The best shape of cluster for the extended Hubbard model on the square lattice of columnar dimers at n = 1

Spin-½ electrons move on an infinite two-dimensional lattice with sites A and B in each cell. Each cell's bonds, with the far end's cell offset in brackets, are of three types:
  α (dimers): A–B, with t = 1, V = 3
  β (between dimers): B–A(1,0), with t = 0.7, V = 2.1
  γ (between dimers): A–A(0,1), B–B(0,1), with t = 0.7, V = 2.1
Each site has four bonds.

  H = Σ_bonds [−t T_ij + V q_i q_j] + Σ_sites (U/2) q_i²,

with T_ij = Σ_σ (c†_iσ c_jσ + h.c.) and q_i = n_i − 1. Here U = 2. There is n = 1 electron per site, and e is the ground-state energy per site.

Which of these clusters of four sites gives the highest lower bound on e? Sites are named by position, so B10 is site B of cell (1,0).
  (a) A00 B00 A01 A10
  (b) A01 B01 A10 A11
  (c) A00 B00 B01 A11
  (d) A00 B00 B01 A10

Bounds are rounded outwards (lower ones down, upper ones up). Gaps come from the printed numbers.

Averaging a ground state over the lattice's symmetries keeps its energy and gives equivalent terms equal means. All sites are equivalent. So if a cluster operator h has the same total coefficient, for each type of term, as one cell of H, then 2e = ⟨h⟩, which is at least the lowest level λ of h over all sectors of particle number and Sᶻ. Particle–hole symmetry makes a chemical potential unnecessary. A cluster's means refer to the lowest state of h, or to a mixture if there are several. A cell has one α bond, one β bond and two γ bonds, so with the sites numbered as listed, equal weights are:
cluster | bonds | shape | weight of a bond (α, β, γ) | of a site
(a) | α 12, β 24, γ 13 | path | 1, 1, 2 | 1/2
(b) | α 12, β 24, γ 34 | path | 1, 1, 2 | 1/2
(c) | α 12, β 34, γ 23 | path | 1, 1, 2 | 1/2
(d) | α 12, β 24, γ 23 | star | 1, 1, 2 | 1/2

Upper bounds come from trial states. Uncorrelated sites, filled at random so as to minimize just the on-site terms, have energy 0. A Hartree–Fock state in a doubled cell (densities that differ by up to 1.95 on equivalent sites) gives e ≤ −3.8220. Separate strips holding 7/8 of the bonds, in matrix-product states of bond dimension 50, give e ≤ −3.7958. A gap is the distance from a lower bound to −3.8220, relative to the energy 3.8220 gained over the uncorrelated sites.

N lists the particle numbers in one optimal mixture, with uncertified probabilities.
cluster | equal weights | optimized weights | gap | N | seconds
(a) | −4.2573 | −4.2368 | 11% | 4 | <0.1
(b) | −4.4440 | −4.4361 | 16% | 4 | <0.1
(c) | −4.1538 | −4.1165 | 7.7% | 4 | <0.1
(d) | −4.0551 | −3.9430 | 3.2% | 2 (0.475), 4 (0.050), 6 (0.475) | <0.1

Cluster (d) is best either way. Reweighting helps (d) most, by 0.1121.

The weights of (b) round to
  h = −T_12 − 0.7 T_24 − 1.4 T_34 + 2.48 q_1² − 1.49 q_2² + 2.49 q_3² − 1.48 q_4² + 3 q_1 q_2 + 2.1 q_2 q_4 + 4.2 q_3 q_4.
With 0, 1, 2, … electrons the lowest levels are about 11.30, 3.83, −2.34, −7.82, −8.872, −7.82, −2.34, 3.83, 11.30. The proved minimum gives e ≥ −8.8721/2 ≥ −4.4361.

The weights of (c) round to
  h = −T_12 − 0.7 T_34 − 1.4 T_23 + 1.67 q_1² − q_2² − 0.67 q_3² + 2 q_4² + 3 q_1 q_2 + 2.1 q_3 q_4 + 4.2 q_2 q_3.
The levels are about 11.30, 3.69, −4.09, −8.03, −8.233, −8.03, −4.09, 3.69, 11.30. The proved minimum gives e ≥ −8.2329/2 ≥ −4.1165.

For (d), h is the sum over rows of the coefficient times the average of the operators.
operators | equal share | mean at equal shares (uncertified) | optimized coefficient, rounded
q_i², total 2:
  q_1² | 1/4 | 0.97 | 2.35
  q_2² | 1/4 | 0.91 | −5.71
  q_3² | 1/4 | 0.95 | 3.53
  q_4² | 1/4 | 0.99 | 1.83
The terms that leave no choice add −T_12 − 0.7 T_24 − 1.4 T_23 + 3 q_1 q_2 + 2.1 q_2 q_4 + 4.2 q_2 q_3.
The levels are about 11.30, 3.10, −7.886, −7.78, −7.884, −7.78, −7.886, 3.10, 11.30. The proved minimum gives e ≥ −7.8860/2 = −3.9430. Equal weights let ⟨q_4²⟩ exceed ⟨q_2²⟩ by 0.08, and the optimum brings both to about 0.95.

The gap 0.1210 of (d) splits among the terms of H by the difference of their uncertified means:
term | coefficient per site | mean in the bound | in the best trial state | part of the gap
T_ij on α bonds | −0.5 | 0.350 | 0.286 | 0.032
T_ij on β bonds | −0.35 | 0.228 | 0.187 | 0.014
T_ij on γ bonds | −0.7 | 0.536 | 0.186 | 0.245
q_i² | 1 | 0.947 | 0.976 | 0.029
q_i q_j on α bonds | 1.5 | −0.910 | −0.963 | −0.080
q_i q_j on β bonds | 1.05 | −0.900 | −0.957 | −0.060
q_i q_j on γ bonds | 2.1 | −0.929 | −0.957 | −0.059

Two shapes can share H, each adding its own λ. Pairing (d) with (a), (b) or (c) gains nothing at this precision.

Result: −3.9430 ≤ e ≤ −3.8220, a gap of 3.2%. The lower bound comes from cluster (d), as worked above.

With U and V tripled, the optimized bounds become (a) −11.1217, (b) −11.1743, (c) −11.0891 and (d) −11.0397, so the lead is unchanged.